Free energy of the Ashkin–Teller model on the stacked kagome lattice

The infinite stacked kagome lattice has sites A, B and C in each cell (x,y,z). The bonds are A–A(0,0,1), A–B, A–B(−1,0,0), A–C, A–C(0,−1,0), B–B(0,0,1), B–C, B–C(1,−1,0), C–C(0,0,1) and their translates, where a bare letter means cell 0. Each site has an arrow at 0, 1, 2 or 3 right angles. δᵢⱼ is 1 for parallel arrows, oᵢⱼ is 1 for opposite ones, and both are otherwise 0. The Boltzmann weight has a factor (10/11)^δᵢⱼ · (4/3)^oᵢⱼ for each bond. Z sums these weights on a box of N sites with free boundaries. Bound p = lim (ln Z)/N, which is −βf per site.

Bounds are rounded outwards (lower ones down, upper ones up). Gaps and percentages come from the printed numbers.

The best product state found is uniform. By Gibbs–Bogoliubov, p is at least any state's entropy plus its mean log weight, here ln 4 + (3/4) ln(10/11) + (3/4) ln(4/3), so p ≥ 1.5305.

Order the sites by z, then y, then x, then letter, and write the weight as a product of one factor W per site, which depends on that site and on a few earlier ones, its shield. Summing over the last site turns its W into a number R(shield), and so on backwards, so each site multiplies Z by between min R and max R. Moving a positive factor from some sites in one W to their translates in another leaves p unchanged, and can make R more even. Each site is numbered 0, and its shield 1, 2, … is the first k of its list.
A: B(−1,0,0), C(0,−1,0), A(0,0,−1), C(1,−1,0), C(0,0,−1), B(0,0,−1), A(0,1,−1)
B: A, C(1,−1,0), B(0,0,−1), C(0,0,−1), A(1,0,−1), C(2,−1,0), A(0,1,−1)
C: B, A, C(0,0,−1), A(0,1,−1), B(−1,1,−1), C(−1,0,0), C(0,1,−1)
Shield states are listed up to rotations and reflections of all the spins together.

With nothing moved, only the sites that interact with site 0 matter.
A: W = (10/11)^(δ₀₁ + δ₀₂ + δ₀₃) · (4/3)^(o₀₁ + o₀₂ + o₀₃), so R(000) = 0.7513 + 2 + 2.3704 ≈ 5.122, R(001) = R(010) = R(011) = 0.8264 + 0.9091 + 1.7778 + 1.3333 ≈ 4.847, R(002) = R(020) = R(022) = 1.102 + 2 + 1.616 = 4.718, R(012) = R(013) = R(021) = 2×1.2121 + 0.9091 + 1.3333 ≈ 4.667.
B: W = (10/11)^(δ₀₁ + δ₀₂ + δ₀₃) · (4/3)^(o₀₁ + o₀₂ + o₀₃), so R(000) = 0.7513 + 2 + 2.3704 ≈ 5.122, R(001) = R(010) = R(011) = 0.8264 + 0.9091 + 1.7778 + 1.3333 ≈ 4.847, R(002) = R(020) = R(022) = 1.102 + 2 + 1.616 = 4.718, R(012) = R(013) = R(021) = 2×1.2121 + 0.9091 + 1.3333 ≈ 4.667.
C: W = (10/11)^(δ₀₁ + δ₀₂ + δ₀₃) · (4/3)^(o₀₁ + o₀₂ + o₀₃), so R(000) = 0.7513 + 2 + 2.3704 ≈ 5.122, R(001) = R(010) = R(011) = 0.8264 + 0.9091 + 1.7778 + 1.3333 ≈ 4.847, R(002) = R(020) = R(022) = 1.102 + 2 + 1.616 = 4.718, R(012) = R(013) = R(021) = 2×1.2121 + 0.9091 + 1.3333 ≈ 4.667.
Hence, rounding outwards, 4.666 × 4.666 × 4.666 ≤ e^(3p) ≤ 5.122 × 5.122 × 5.122, and 1.540 ≤ p ≤ 1.634.

At k = 3, move factors from 1,2 of A to 0,2 of B and 1,2 of C to 0,1 of B.
A: W = (10/11)^(δ₀₁ + δ₀₂ + δ₀₃) · (4/3)^(o₀₁ + o₀₂ + o₀₃) · (15/16)^δ₁₂, so R(000) = 0.704 + 2×0.938 + 2.222 = 4.802, R(001) = 0.775 + 0.852 + 1.667 + 1.250 = 4.544, R(002) = 1.0331 + 2×0.9375 + 1.5152 ≈ 4.423, R(010) = R(011) = 0.8264 + 0.9091 + 1.7778 + 1.3333 ≈ 4.847, R(012) = R(013) = R(021) = 2×1.2121 + 0.9091 + 1.3333 ≈ 4.667, R(020) = R(022) = 1.102 + 2 + 1.616 = 4.718.
B: W = (10/11)^(δ₀₁ + δ₀₂ + δ₀₃) · (4/3)^(o₀₁ + o₀₂ + o₀₃) · (16/15)^(δ₀₁ + δ₀₂), so R(000) = 0.855 + 2 + 2.370 = 5.225, R(001) = 4.961, R(002) = 4.870, R(010) = R(011) = 4.962, R(012) = R(013) = 1.293 + 0.970 + 1.212 + 1.333 = 4.808, R(020) = R(022) = 4.899, R(021) = 4.828.
C: W = (10/11)^(δ₀₁ + δ₀₂ + δ₀₃) · (4/3)^(o₀₁ + o₀₂ + o₀₃) · (15/16)^δ₁₂, so R(000) = 0.704 + 2×0.938 + 2.222 = 4.802, R(001) = 0.775 + 0.852 + 1.667 + 1.250 = 4.544, R(002) = 1.0331 + 2×0.9375 + 1.5152 ≈ 4.423, R(010) = R(011) = 0.8264 + 0.9091 + 1.7778 + 1.3333 ≈ 4.847, R(012) = R(013) = R(021) = 2×1.2121 + 0.9091 + 1.3333 ≈ 4.667, R(020) = R(022) = 1.102 + 2 + 1.616 = 4.718.
Hence, rounding outwards, 4.423 × 4.808 × 4.423 ≤ e^(3p) ≤ 4.847 × 5.226 × 4.847, and 1.514 ≤ p ≤ 1.604.

At k = 4, move factors from 2,3 of A to 0,4 of C; 1,2 of C to 0,1 of B; 1,3 of C to 0,4 of B; 2,3 of C to 1,4 of B and 1,2 of A to 0,2 of B.
A: W = (10/11)^(δ₀₁ + δ₀₂ + δ₀₃) · (4/3)^(o₀₁ + o₀₂ + o₀₃) · (24/25)^δ₂₃ · (22/21)^o₁₂. The 36 sums run from R(0110) = 0.873 + 0.793 + 1.280 + 1.707 = 4.653 to R(0200) = 1.154 + 2×1.048 + 1.693 = 4.943.
B: W = (10/11)^(δ₀₁ + δ₀₂ + δ₀₃) · (4/3)^(o₀₁ + o₀₂ + o₀₃) · (23/22)^δ₀₁ · (52/51)^δ₀₄ · (65/64)^δ₁₄ · (21/22)^o₀₂ · (32/33)^o₀₄. The 36 sums run from R(0133) = 0.9504 + 1.1754 + 1.3333 + 1.1797 ≈ 4.639 to R(0000) = 0.813 + 2×1.016 + 2.228 = 5.073.
C: W = (10/11)^(δ₀₁ + δ₀₂ + δ₀₃) · (4/3)^(o₀₁ + o₀₂ + o₀₃) · (25/24)^δ₀₄ · (22/23)^δ₁₂ · (51/52)^δ₁₃ · (64/65)^δ₂₃ · (33/32)^o₁₃. The 36 sums run from R(0201) = 1.0807 + 1.0216 + 1.5851 + 0.9808 ≈ 4.668 to R(0123) = 2×1.250 + 0.938 + 1.432 = 4.870.
Hence, rounding outwards, 4.652 × 4.638 × 4.668 ≤ e^(3p) ≤ 4.943 × 5.073 × 4.870, and 1.537 ≤ p ≤ 1.602.

Next, arbitrary moved factors are optimized for each side separately, the lower one by a local search. The upper bound is then the Markov entropy decomposition, which replaces the entropy per site by that of a site given its shield. Gaps are relative to Δ = p − 1.5306, the gain over uniformly random states, which is 0.0316 at the midpoint of the best bounds.
k | shield states | p ≥ | p ≤ | gap/Δ | time
3 | 30 | 1.542 | 1.595 | 168% | 0.08 s
4 | 108 | 1.546 | 1.583 | 117% | 0.1 s
5 | 408 | 1.554 | 1.571 | 54% | 0.2 s
6 | 1,584 | 1.5588 | 1.5655 | 21% | 0.6 s
7 | 6,240 | 1.5593 | 1.5650 | 18% | 3 s

Adding B(0,0,−1) for A, C(2,−1,0) for B and C(−1,0,0) for C at k = 6 divides the gap by 2.5, while adding A(0,1,−1) for A, A(0,1,−1) for B and C(0,1,−1) for C at k = 7 removes 15% of it. The Bethe approximation, 1.5628, is not excluded by the bounds. At k = 5, the upper bound is 1.634 with nothing moved, no better with one-site factors, 1.572 with pairs and 1.571 with triples, as with all factors.

The local distribution that attains the k = 7 upper bound has, uncertified, ⟨δᵢⱼ⟩ = 0.213 and ⟨oᵢⱼ⟩ = 0.321, against 0.250 and 0.250 in the product state. With the weight (4/3)^(oᵢⱼ) changed to w^(oᵢⱼ), the bounds on p are these.
w | product state ≥ | k = 5 ≥ | k = 5 ≤
11/10 | 1.386 | 1.3913 | 1.3946
6/5 | 1.451 | 1.4630 | 1.4706
5/4 | 1.482 | 1.497 | 1.509
4/3 | 1.530 | 1.554 | 1.571
3/2 | 1.618 | 1.663 | 1.695
5/3 | 1.697 | 1.767 | 1.818
5/2 | 2.205 | 2.208 | 2.413